Bounds on ground-state correlations in the Hubbard model on the plaquette ladder at n = 7/8

Spin-½ electrons move on an infinite one-dimensional lattice with sites A, B, C and D in each cell. Each cell's bonds, with the far end's cell offset in brackets, are of three types:
  α (in plaquettes): A–B, C–D, with t = 1
  β (in plaquettes): A–C, B–D, with t = 1
  γ (between plaquettes): B–A(1), D–C(1), with t = 0.5
Each site has three bonds.

  H = −Σ_bonds t T_ij + Σ_sites U d_i,

with T_ij = Σ_σ (c†_iσ c_jσ + h.c.), n_i = n_i↑ + n_i↓ and d_i = n_i↑ n_i↓. Here U = 10. There are n = 7/8 electrons per site, or 7/2 per cell, and e is the ground-state energy per site. What can be proved about ⟨d(A0)⟩ and ⟨S(B0)·S(A1)⟩, with S_i the spin at i, and about other local means, in any ground state averaged over the translations and point symmetries of H? Sites are named by position, so B1 is site B of cell 1.

Bounds and proved ranges are rounded outwards (lower ends down, upper ends up), and a tiny safety margin can shift even round values. Percentages and ratios come from the printed numbers.

Averaging also over spin rotations changes none of the means bounded here. The state's expectation values (moments) have the given density, and obey four more kinds of constraint. Minimizing and maximizing a mean over all symmetric moments that do so is a semidefinite program, whose dual certifies the range.

Positivity: ⟨O†O⟩ ≥ 0 for every O on one bond, and for all linear combinations of the following. Operators are taken from windows: those of radius 0 to 2, counted in bonds, around the sites B0 A1 hold 2, 6 and 10 sites. The largest supplies c_i; b_i. That of radius 1 supplies S_i; {n_i, n_i²}; c_i c_i; c†_i c_j; c_i c_j; ñ_i c_j; S_i c_j; c†_i c_j c_j; S_i S_j; S_i c_l. Here a pair i, j is a bond; l is two bonds from i; ñ_i = n_i − 1; b_iσ = (2n_i,−σ − 1)c_iσ. Adjoints and all spin components are included. Positivity is also imposed for all O on the sites A0 B0 C0, B0 D0 A1 and A0 B0 A1. These involve 780 moments and give e ≥ −0.5536.

Energy: a ground state lies below every trial state. Uncorrelated sites, filled at random so as to minimize just the on-site terms, have energy 0. A Hartree–Fock state in a doubled cell (local spins up to 0.48, a net spin of 0.19 per site, densities that differ by up to 0.24 on equivalent sites) gives e ≤ −0.3673. Matrix-product states of bond dimension 16, 40 and 100 give e ≤ −0.4519, −0.4640 and −0.4673. So the moments' energy is held below −0.4673.

Stationarity: ⟨[H, O]⟩ = 0 for every number-conserving O. A search among O of low degree gave 22 independent equations with no new moments, raising the bound to −0.5528. Examples follow. We write P_ij = c†_i↑ c†_i↓ c_j↓ c_j↑ + h.c., X_ij = Σ_σ (c†_iσ c_jσ + h.c.) n_i,−σ, Y_ij = Σ_σ (c†_iσ c_jσ + h.c.)(n_i,−σ − n_j,−σ)², S_ij = ½ c†_i σ c_j + h.c. (σ being the Pauli matrices) and R_kij = c†_k↑ c†_k↓ (c_i↓ c_j↑ + c_j↓ c_i↑) + h.c.
O = Σ_σ n_i,−σ c†_iσ c_jσ − h.c., with i = B0, j = A0, gives after merging equivalent terms
  4⟨d(A0)⟩ − ⟨n(A0) n(B0)⟩ + 4⟨S(A0)·S(B0)⟩ + 2⟨P(A0,B0)⟩ + 5⟨Y(A0,B0)⟩ + ⟨X(A0,D0)⟩ + 0.5⟨X(A0,A1)⟩ − 0.5⟨n(B0) T(A0,D0)⟩ + 2⟨S(B0)·S(A0,D0)⟩ + ⟨R(B0,A0,D0)⟩ − 0.25⟨n(B0) T(A0,A1)⟩ + ⟨S(B0)·S(A0,A1)⟩ + 0.5⟨R(B0,A0,A1)⟩ = 0.
From the best trial state's unrounded means these terms are about 0.0765, −0.7372, −1.5232, 0.0445, 2.2377, 0.0620, 0.0038, −0.0276, −0.1154, 0.0620, −0.0022, −0.1040 and 0.0190, with sum −0.0041. Without stationarity, the moments found at the lowest and highest ⟨d(A0)⟩ make it −1.52 and 1.45.
O = Σ_σ n_i,−σ c†_iσ c_jσ − h.c., with i = C1, j = A1, gives after merging equivalent terms
  4⟨d(A1)⟩ − ⟨n(A1) n(C1)⟩ + 4⟨S(A1)·S(C1)⟩ + 2⟨P(A1,C1)⟩ + 5⟨Y(A1,C1)⟩ + ⟨X(A1,D1)⟩ + 0.5⟨X(B0,C1)⟩ − 0.5⟨n(C1) T(A1,D1)⟩ + 2⟨S(C1)·S(A1,D1)⟩ + ⟨R(C1,A1,D1)⟩ − 0.25⟨n(C1) T(D0,A1)⟩ + ⟨S(C1)·S(D0,A1)⟩ + 0.5⟨R(C1,D0,A1)⟩ = 0.
From the best trial state's unrounded means these terms are about 0.077, −0.745, −0.955, 0.031, 1.623, 0.062, 0.004, −0.028, −0.115, 0.062, 0.017, −0.047 and 0.013, with sum −0.001. Without stationarity, the moments found at the lowest and highest ⟨d(A0)⟩ make it −1.27 and 1.27.
O = Σ_σ n_i,−σ c†_iσ c_jσ − h.c., with i = A1, j = B0, gives after merging equivalent terms
  2⟨d(A0)⟩ + ⟨X(A1,A0)⟩ − 0.5⟨n(B0) n(A1)⟩ + 2⟨S(B0)·S(A1)⟩ + ⟨P(B0,A1)⟩ + 5⟨Y(B0,A1)⟩ + ⟨X(B0,C1)⟩ − 0.5⟨n(A1) T(B0,B1)⟩ + 2⟨S(A1)·S(B0,B1)⟩ + ⟨R(A1,B0,B1)⟩ − 0.5⟨n(A1) T(B0,C1)⟩ + 2⟨S(A1)·S(B0,C1)⟩ + ⟨R(A1,B0,C1)⟩ = 0.
From the best trial state's unrounded means these terms are about 0.0383, 0.0183, −0.3766, −0.0750, 0.0033, 0.5817, 0.0089, −0.0045, −0.2080, 0.0380, 0.0350, −0.0933 and 0.0264, with sum −0.0075. Without stationarity, the moments found at the lowest and highest ⟨d(A0)⟩ make it −0.78 and 0.96.

Stability: the state is a ground state of H − μN for some chemical potential μ, so ⟨O†[H − μN, O]⟩ ≥ 0. This is imposed for linear combinations of one-site operators from the window of radius 1. Since μ is unknown, they have to conserve N. For Hermitian O it is the sum rule ⟨[O, [H, O]]⟩ ≥ 0:
  O = d(A1) gives ⟨X(A1,B1)⟩ + ⟨X(A1,C1)⟩ + 0.5⟨X(B0,A1)⟩ ≥ 0;
  O = n(A1) gives ⟨T(A1,B1)⟩ + ⟨T(A1,C1)⟩ + 0.5⟨T(B0,A1)⟩ ≥ 0.

The table has the proved ranges as constraints are added, and then as some are weakened again.
constraints | ⟨d(A0)⟩ | ⟨S(B0)·S(A1)⟩ | seconds
single bonds and energy | 0.0006 to 0.1714 | −0.655 to 0.218 | 0.1
positivity and energy | 0.0033 to 0.0481 | −0.532 to 0.190 | 3
+ stationarity | 0.0105 to 0.0353 | −0.530 to 0.189 | 4
+ stability | 0.0105 to 0.0353 | −0.530 to 0.189 | 4
all four, with the mean-field ceiling −0.3673 | 0.0035 to 0.0503 | −0.592 to 0.203 | 4
no energy ceiling | 0.0000 to 0.4376 | −0.642 to 0.219 | 3
no energy ceiling and no stability | 0.0000 to 0.4376 | −0.642 to 0.219 | 3
For ⟨d(A0)⟩, stationarity narrows the range by 45%. With no ceiling it is 18 times as wide. For ⟨S(B0)·S(A1)⟩, stationarity narrows the range hardly at all. With no ceiling it is 1.2 times as wide.

With all constraints, the proved ranges are these, beside uncertified values.
mean | bonds apart | proved range | best trial state | mean field
⟨d(A0)⟩ | 0 | 0.0105 to 0.0353 | 0.0191 | 0.0107
⟨T(B0,A1)⟩ | 1 | 0.083 to 0.668 | 0.308 | 0.154
⟨T(B0,D0)⟩ | 1 | 0.228 to 0.831 | 0.505 | 0.434
⟨T(A0,B0)⟩ | 1 | 0.289 to 0.860 | 0.658 | 0.437
⟨T(A0,D0)⟩ | 2 | −0.320 to 0.281 | 0.141 | −0.240
⟨S(B0)·S(A1)⟩ | 1 | −0.530 to 0.189 | −0.037 | −0.004
⟨S(A0)·S(B0)⟩ | 1 | −0.556 to 0.139 | −0.381 | −0.057
⟨S(B0)·S(D0)⟩ | 1 | −0.554 to 0.158 | −0.239 | −0.057
⟨S(B0)·S(C1)⟩ | 2 | −0.497 to 0.198 | −0.008 | −0.002
⟨S(A0)·S(D0)⟩ | 2 | −0.433 to 0.191 | 0.085 | 0.177
⟨n(B0) n(D0)⟩ | 1 | 0.697 to 0.819 | 0.745 | 0.741
⟨n(A0) n(B0)⟩ | 1 | 0.695 to 0.814 | 0.737 | 0.740
⟨n(B0) n(A1)⟩ | 1 | 0.699 to 0.845 | 0.753 | 0.748
⟨n(A0) n(D0)⟩ | 2 | 0.700 to 0.869 | 0.765 | 0.749
⟨n(B0) n(C1)⟩ | 2 | 0.692 to 0.868 | 0.761 | 0.750
⟨P(A0,B0)⟩ | 1 | −0.011 to 0.050 | 0.022 | 0.009

The sign of the spin correlation is left open for ⟨S(B0)·S(A1)⟩, ⟨S(A0)·S(B0)⟩, ⟨S(B0)·S(D0)⟩, ⟨S(B0)·S(C1)⟩ and ⟨S(A0)·S(D0)⟩. The ranges exclude none of the mean-field values. The energy itself is known to 18% of the 0.4673 gained over the uncorrelated sites: −0.5528 ≤ e ≤ −0.4673.